Counting the bound states of the well 1/(1 + r³)

In the continuum in three dimensions, H = −∇² + V(r) (ħ = 1, mass ½), with V(r) = −200/(1 + r³). For E = 0, −40 and −90, limit the number N(ℓ) of levels below E with angular momentum ℓ, and the total Σ(2ℓ + 1)N(ℓ).

Limits and their constants are rounded outwards to the digits shown (lower ones down, upper ones up), before being turned into whole counts. The tables' limits and the percentages come from the printed numbers.

In t = ln r, N(ℓ) counts the levels of −d²/dt² − q below −λ², where λ = ℓ + ½ and q = r²(E − V). At E = 0, q = 200r²/(1 + r³), which peaks at r ≈ 1.3. As q ≤ 105.83 ≤ 10.5², only ℓ ≤ 9 can count (Hardy). Each nodal interval needs its own share of ∫q₊^p dt, where q₊ = max(q, 0) (Bargmann for p = 1, otherwise Glaser–Martin–Grosse–Thirring):
∫q₊ dt ≈ 241.84, times 1/2, gives N ≤ 120.92/λ
∫q₊² dt ≈ 16122.66, times 3/16, gives N ≤ 3023/λ³
∫q₊⁴ dt ≈ 1.1943×10⁸, times 945/8192, gives N ≤ 13780000/λ⁷
∫√q₊ dt ≈ 39.660, times 2/π, gives N ≤ 25.25, as V is monotonic (Calogero–Cohn)
Solvable wells in t, with y ∝ r^b, give both limits. Morse's c + A(2y − y²) has ⌈(√A − √(λ² − c))/|b| − ½⌉ levels. Pöschl and Teller's c + Ay/(1 + y)² has ⌈(√(A + b²/4) − 2√(λ² − c))/b − ½⌉ levels. A negative count means none. Interval arithmetic proves:
(a) Aimed at ℓ = 6, y = (r/1.2)^(−1/2) allows q ≥ −135.05 + 230(2y − y²), so N ≥ ⌈29.831 − 2√(λ² + 135.05)⌉.
(b) Aimed at ℓ = 0, y = (r/1.4)² allows q ≥ −0.03 + 400y/(1 + y)², so N ≥ ⌈9.512 − √(λ² + 0.03)⌉.
(c) Aimed at ℓ = 6, y = (r/1.4)^(5/2) allows q ≤ 25.93 + 372y/(1 + y)², so N ≤ ⌈7.2312 − 4√(λ² − 25.93)/5⌉ for λ² > 25.93.
(d) Aimed at ℓ = 0, y = (r/1.6)^(5/4) allows q ≤ 0.07 + 440y/(1 + y)², so N ≤ ⌈16.289 − 8√(λ² − 0.07)/5⌉.
The table has the three integral limits that depend on λ, which are to be rounded down, and the lettered ones, which are to be rounded up. Then come the range that all the limits prove, Calogero and Cohn's included, and the true N from a validated node count.
ℓ | p=1 | p=2 | p=4 | (a) | (b) | (c) | (d) | proved | N
0 | 241.9 | 24200 | 1770000000 | 6.56 | 8.98 | none | 15.62 | 9–16 | 12
1 | 80.7 | 896 | 807000 | 6.39 | 8.002 | none | 13.93 | 9–14 | 10
2 | 48.4 | 194 | 22600 | 6.05 | 7.006 | none | 12.32 | 8–13 | 9
3 | 34.6 | 70.6 | 2150 | 5.55 | 6.007 | none | 10.71 | 7–11 | 8
4 | 26.9 | 33.2 | 369 | 4.90 | 5.008 | none | 9.11 | 6–10 | 6
5 | 21.99 | 18.2 | 90.6 | 4.11 | 4.009 | 5.57 | 7.50 | 5–6 | 5
6 | 18.7 | 11.1 | 28.2 | 3.20 | 3.009 | 3.9994 | 5.90 | 4 | 4
7 | 16.2 | 7.17 | 10.4 | 2.16 | 2.01 | 2.83 | 4.30 | 3 | 3
8 | 14.3 | 4.93 | 4.30 | 1.03 | 1.01 | 1.79 | 2.70 | 2 | 2
9 | 12.8 | 3.53 | 1.98 | −0.19 | 0.01 | 0.82 | 1.10 | 1 | 1
The total, 402, is bracketed by 9 + 27 + 40 + 49 + 54 + 55 + 52 + 45 + 34 + 19 = 384 and 16 + 42 + 65 + 77 + 90 + 66 + 52 + 45 + 34 + 19 = 506. For ℓ ≤ 9, Bargmann alone allows 2364, and all the integrals 1158. Numerically, as λ rises from ½, N drops at λ ≈ 0.76565, 1.46245, 2.17947, 2.91823, 3.68033, 4.46747, 5.28140, 6.12384, 6.99634, 7.90022, 8.83639 and 9.80533. These have Σλ ≈ 60.41712 and Σλ³ ≈ 3022.994, which are 50% and 99.9998% of their Lieb–Thirring limits, 120.92 and 3023.

At E = −40, q = 40r²(5/(1 + r³) − 1), which peaks at r ≈ 0.91 and vanishes at 1.59. As q ≤ 61.33 ≤ 8.5², only ℓ ≤ 7 can count. The integrals are about 72.366, 3062.7, 8086700 and 13.918, so N ≤ 36.19/λ, 574.3/λ³, 932900/λ⁷ and 8.87.
(a) Aimed at ℓ = 5, y = r/0.91 allows q ≥ −70.11 + 130(2y − y²), so N ≥ ⌈10.901 − √(λ² + 70.11)⌉.
(b) Aimed at ℓ = 0, y = r^(3/2) allows q ≥ −2.06 + 49(2y − y²), so N ≥ ⌈25/6 − 2√(λ² + 2.06)/3⌉.
(c) Aimed at ℓ = 5, y = (r/0.86)⁴ allows q ≤ 16.64 + 196y/(1 + y)², so N ≤ ⌈3.036 − √(λ² − 16.64)/2⌉ for λ² > 16.64.
(d) Aimed at ℓ = 0, y = (r/0.78)^(5/2) allows q ≤ 0.15 + 268y/(1 + y)², so N ≤ ⌈6.068 − 4√(λ² − 0.15)/5⌉.
ℓ | p=1 | p=2 | p=4 | (a) | (b) | (c) | (d) | proved | N
0 | 72.4 | 4600 | 120000000 | 2.51 | 3.15 | none | 5.82 | 4–6 | 4
1 | 24.2 | 171 | 54700 | 2.39 | 2.78 | none | 4.91 | 3–5 | 4
2 | 14.5 | 36.8 | 1530 | 2.16 | 2.24 | none | 4.10 | 3–5 | 3
3 | 10.4 | 13.4 | 145 | 1.82 | 1.64 | none | 3.29 | 2–4 | 3
4 | 8.05 | 6.31 | 24.97 | 1.39 | 1.01 | 2.09 | 2.49 | 2–3 | 2
5 | 6.58 | 3.46 | 6.13 | 0.88 | 0.37 | 1.20 | 1.68 | 1–2 | 1
6 | 5.57 | 2.10 | 1.91 | 0.30 | −0.28 | 0.51 | 0.88 | 1 | 1
7 | 4.83 | 1.37 | 0.70 | −0.34 | −0.93 | −0.11 | 0.08 | 0 | 0
The total, 94, is bracketed by 4 + 9 + 15 + 14 + 18 + 11 + 13 = 84 and 6 + 15 + 25 + 28 + 27 + 22 + 13 = 136.

At E = −90, q = 200r²/(1 + r³) − 90r², which peaks at r ≈ 0.71 and vanishes at 1.07. As q ≤ 28.88 ≤ 5.5², only ℓ ≤ 4 can count. The integrals are about 30.059, 586.06, 338440 and 8.6733, so N ≤ 15.03/λ, 109.9/λ³, 39050/λ⁷ and 5.53.
(a) Aimed at ℓ = 3, y = (r/0.71)^(3/2) allows q ≥ −13.55 + 42(2y − y²), so N ≥ ⌈3.820 − 2√(λ² + 13.55)/3⌉.
(b) Aimed at ℓ = 0, y = (r/0.71)² allows q ≥ −0.01 + 28(2y − y²), so N ≥ ⌈2.145 − √(λ² + 0.01)/2⌉.
(c) Aimed at ℓ = 3, y = (r/0.65)⁴ allows q ≤ 5.17 + 104y/(1 + y)², so N ≤ ⌈2.099 − √(λ² − 5.17)/2⌉ for λ² > 5.17.
(d) Aimed at ℓ = 0, y = (r/0.54)³ allows q ≤ 0.22 + 152y/(1 + y)², so N ≤ ⌈3.640 − 2√(λ² − 0.22)/3⌉.
ℓ | p=1 | p=2 | p=4 | (a) | (b) | (c) | (d) | proved | N
0 | 30.1 | 880 | 5000000 | 1.34 | 1.89 | none | 3.53 | 2–4 | 3
1 | 10.1 | 32.6 | 2290 | 1.17 | 1.39 | none | 2.70 | 2–3 | 2
2 | 6.02 | 7.04 | 63.98 | 0.85 | 0.89 | 1.58 | 2.01 | 1–2 | 2
3 | 4.30 | 2.57 | 6.07 | 0.43 | 0.39 | 0.77 | 1.33 | 1 | 1
4 | 3.34 | 1.21 | 1.05 | −0.06 | −0.11 | 0.16 | 0.66 | 0–1 | 0
The total, 26, is bracketed by 2 + 6 + 5 + 7 = 20 and 4 + 9 + 10 + 7 + 9 = 39.